Bounds from concavity in the Hubbard model on the plaquette ladder at n = 1/4

Spin-½ electrons move on an infinite one-dimensional lattice with sites A, B, C and D in each cell. Each cell's bonds, with the far end's cell offset in brackets, are of three types:
  α (in plaquettes): A–B, C–D, with t = 1
  β (in plaquettes): A–C, B–D, with t = 1
  γ (between plaquettes): B–A(1), D–C(1), with t = 0.3
Each site has three bonds.

  H = −Σ_bonds t T_ij + Σ_sites U d_i,

with T_ij = Σ_σ (c†_iσ c_jσ + h.c.), n_i = n_i↑ + n_i↓ and d_i = n_i↑ n_i↓. Here U = 2. There are n = 1/4 electrons per site, or 1 per cell, and e is the ground-state energy per site. What do energy bounds at other values of U prove about w = ⟨∂H/∂U⟩ per site, in any ground state at U = 2?

Bounds on e and w are rounded outwards (lower ones down, upper ones up), and a tiny safety margin can shift even round values. Gaps come from the printed numbers.

Here w = ⟨d_i⟩, averaged over equivalent terms. The ground state at U = 2 is a trial state at any other U, so e(U) ≤ e(2) + (U − 2)w. A lower bound at a larger U therefore limits w from below, and one at a smaller U from above.

Lower bounds come from Anderson's argument. In a symmetry-averaged state equivalent terms have equal means, so one cell of H − μ Σ n_i has the same mean as any cluster operator h with the same total coefficient for each type of term. That mean is at least the lowest level of h over all particle numbers. All sites are equivalent. The coefficients are optimized on the sites A0 B0 D0 A1, and then on A0 B0 C0 D0 A1 B1 C1 D1, there with T_ij and S_i·S_j allowed on further pairs (S_i the spin at i), in 3 s a point. Sites are named by position, so B1 is site B of cell 1. Upper bounds are from matrix-product states of bond dimension up to 56. The gap between the two is given relative to the energy that the upper bound gains over uncorrelated sites, filled at random so as to minimize just the on-site terms. These have energy 0.

At U = 2, with sites numbered from 1 as listed, the coefficients on four sites, at μ = −2.27, round to
  h = −2 T_12 − 2 T_23 − 0.6 T_24 + 2 d_1 + 2 d_2 + 2 d_3 + 2 d_4 + 1.97 n_1 + 4.57 n_2 + 1.97 n_3 + 0.57 n_4.
With 0, 1, 2, … electrons the lowest levels are about 0.000, −0.030, 0.26, 1.31, 3.85, 6.59, 10.27, 17.73, 26.16. The proved minimum gives e ≥ [−0.0301 − 2.27]/4 ≥ −0.5751.

At U = 4, the coefficients on four sites, at μ = −1.84, round to
  h = −2 T_12 − 2 T_23 − 0.6 T_24 + 4 d_1 + 4 d_2 + 4 d_3 + 4 d_4 + 1.54 n_1 + 4.14 n_2 + 1.54 n_3 + 0.14 n_4.
The levels are about 0.00, −0.460, −0.463, 0.37, 3.31, 7.44, 12.41, 20.72, 30.72. The proved minimum gives e ≥ [−0.4626 − 1.84]/4 ≥ −0.5757. A separate certificate, not shown, has less rounded coefficients, and its own minimum over all particle numbers gives −0.5751.

The table's other lower bounds, including all those on 8 sites, come from separate certificates that are not shown. Unless stated otherwise, what follows uses the better lower bound in each row.
U | lower bound, 4 sites | lower bound, 8 sites | upper bound | gap
0 | −0.5751 | −0.5751 | – | –
0.5 | −0.5751 | −0.5681 | – | –
1 | −0.5751 | −0.5626 | −0.5403 | 4.1%
1.5 | −0.5751 | −0.5582 | – | –
2 | −0.5751 | −0.5546 | −0.5328 | 4.1%
3 | −0.5751 | −0.5492 | – | –
4 | −0.5751 | −0.5454 | −0.5252 | 3.8%
6 | −0.5751 | −0.5404 | – | –
8 | −0.5751 | −0.5372 | – | –

The chords from U = 2 are:
  to 0: w ≤ (−0.5328 + 0.5751)/2 ≤ 0.022
  to 0.5: w ≤ (−0.5328 + 0.5681)/1.5 ≤ 0.024
  to 1: w ≤ (−0.5328 + 0.5626) ≤ 0.030
  to 1.5: w ≤ (−0.5328 + 0.5582)/0.5 ≤ 0.051
  to 3: w ≥ (−0.5492 + 0.5328) ≥ −0.017
  to 4: w ≥ (−0.5454 + 0.5328)/2 ≥ −0.007
  to 6: w ≥ (−0.5404 + 0.5328)/4 ≥ −0.002
  to 8: w ≥ (−0.5372 + 0.5328)/6 ≥ −0.001
So −0.001 ≤ w ≤ 0.022, from U = 8 and 0. The trial state has 0.006 (uncertified). With four sites the range is −0.008 to 0.022. The short chord to 3 is not the best, and over so small a step the gap 0.0218 amounts to 0.022 in w. The lower limit adds nothing to the obvious w ≥ 0.

At U = 1 the best chords go to 8 and 0: w ≥ (−0.5372 + 0.5403)/7 ≥ 0.000 and w ≤ (−0.5403 + 0.5751) ≤ 0.035, against 0.009 in the trial state.
At U = 4 the best chords go to 8 and 0.5: w ≥ (−0.5372 + 0.5252)/4 ≥ −0.003 and w ≤ (−0.5252 + 0.5681)/3.5 ≤ 0.013, against 0.002 in the trial state.
These two ranges overlap, so they do not prove that w changes at all. Concavity also fills in the table: e(2.5) is at least the average of −0.5546 and −0.5492, so at least −0.5519, and at most −0.5328 + 0.5 × (0.022) ≤ −0.5218.